A polyomino of 13 squares in the magnetic field B = 1.5

· · · ■ ·
■ ■ ■ ■ ·
■ ■ ■ ■ ■
■ ■ ■ · ·

These unit squares have the origin at the picture's lower left corner. Bound the lowest eigenvalue λ₁ of the continuum (−i∇ − A)², with curl A = B and hard walls.

Bounds, including that on |A|, are rounded outwards (lower ones down, upper ones up). Percentages come from the printed bounds.

The flux is 1.5×13/2π = 3.10 quanta. Take A = B(0.1x − 0.7y + 1.1, 0.3x − 0.1y − 0.7).

hull corner | A/B | squared
(0, 3) | (−1, −1) | 2
(0, 0) | (1.1, −0.7) | 1.7
(3, 0) | (1.4, 0.2) | 2
(5, 1) | (0.9, 0.7) | 1.3
(5, 2) | (0.2, 0.6) | 0.4
(4, 4) | (−1.3, 0.1) | 1.7
(3, 4) | (−1.4, −0.2) | 2

So |A| ≤ 1.42B, and by the triangle inequality no √λₙ moves faster than 1.42 per unit of B. If the bound so carried for level n exceeds Ritz value n − 1, Lehmann–Goerisch restores tight lower bounds below n. Each step thus spends at least one level. At B = 0, where Lehmann–Goerisch starts the chain from Liu's bound on a higher level, 1.9317 ≤ λ₁ ≤ 1.9319. Each row carries one bound to the next field, checks it against the Ritz value below it, and encloses λ₁ there.

at the old B | new B | carried bound | Ritz | λ₁
λ₂₃ ≥ 29.12 | 0.01 | (√29.12 − 0.0142)² ≥ 28.96 | λ₂₂ ≤ 28.46 | 1.931 to 1.932
λ₂₂ ≥ 28.18 | 0.07 | (√28.18 − 0.0852)² ≥ 27.28 | λ₂₁ ≤ 27.09 | 1.932 to 1.933
λ₂₁ ≥ 26.91 | 0.18 | (√26.91 − 0.1562)² ≥ 25.31 | λ₂₀ ≤ 25.15 | 1.937 to 1.938
λ₂₀ ≥ 24.99 | 0.25 | (√24.99 − 0.0994)² ≥ 24.00 | λ₁₉ ≤ 23.86 | 1.941 to 1.943
λ₁₈ ≥ 23.27 | 0.37 | (√23.27 − 0.1704)² ≥ 21.65 | λ₁₇ ≤ 21.50 | 1.954 to 1.955
λ₁₇ ≥ 21.38 | 0.39 | (√21.38 − 0.0284)² ≥ 21.11 | λ₁₆ ≤ 20.92 | 1.956 to 1.957
λ₁₆ ≥ 20.82 | 0.51 | (√20.82 − 0.1704)² ≥ 19.29 | λ₁₅ ≤ 19.14 | 1.974 to 1.975
λ₁₅ ≥ 19.09 | 0.53 | (√19.09 − 0.0284)² ≥ 18.84 | λ₁₄ ≤ 18.72 | 1.977 to 1.978
λ₁₄ ≥ 18.62 | 0.59 | (√18.62 − 0.0852)² ≥ 17.89 | λ₁₃ ≤ 17.78 | 1.988 to 1.989
λ₁₃ ≥ 17.71 | 0.71 | (√17.71 − 0.1704)² ≥ 16.30 | λ₁₂ ≤ 16.17 | 2.013 to 2.014
λ₁₂ ≥ 16.10 | 0.8 | (√16.10 − 0.1278)² ≥ 15.09 | λ₁₁ ≤ 14.96 | 2.035 to 2.036
λ₁₁ ≥ 14.92 | 0.86 | (√14.92 − 0.0852)² ≥ 14.26 | λ₁₀ ≤ 14.19 | 2.051 to 2.052
λ₁₀ ≥ 14.12 | 1.04 | (√14.12 − 0.2556)² ≥ 12.26 | λ₉ ≤ 12.18 | 2.105 to 2.106
λ₉ ≥ 12.12 | 1.08 | (√12.12 − 0.0568)² ≥ 11.72 | λ₈ ≤ 11.62 | 2.119 to 2.120
λ₈ ≥ 11.57 | 1.12 | (√11.57 − 0.0568)² ≥ 11.18 | λ₇ ≤ 11.08 | 2.132 to 2.134
λ₇ ≥ 11.01 | 1.24 | (√11.01 − 0.1704)² ≥ 9.908 | λ₆ ≤ 9.784 | 2.177 to 2.178
λ₆ ≥ 9.701 | 1.46 | (√9.701 − 0.3124)² ≥ 7.852 | λ₅ ≤ 7.760 | 2.269 to 2.271
λ₅ ≥ 7.731 | 1.5 | (√7.731 − 0.0568)² ≥ 7.418 | λ₄ ≤ 7.134 | 2.28821 to 2.28833

After 18 steps with 1476 quintic functions (7.0 s), 2.28821 ≤ λ₁ ≤ 2.28833, a width of 0.034% of the magnetic shift, which is about 2.28833 − 1.9317 = 0.35663. Also 3.684 ≤ λ₂ ≤ 3.685 and 5.386 ≤ λ₃ ≤ 5.388. The Landau bound λ₁ ≥ B reaches 66% of λ₁, and the diamagnetic bound, which is the field-free 1.9317, reaches 84%. Uncertified, the field-free state has the position covariance C ≈ [0.456, 0.059; 0.059, 0.290], so its shift B² det C/tr C ≈ 0.388 in the best linear gauge is 1.09 times the true one.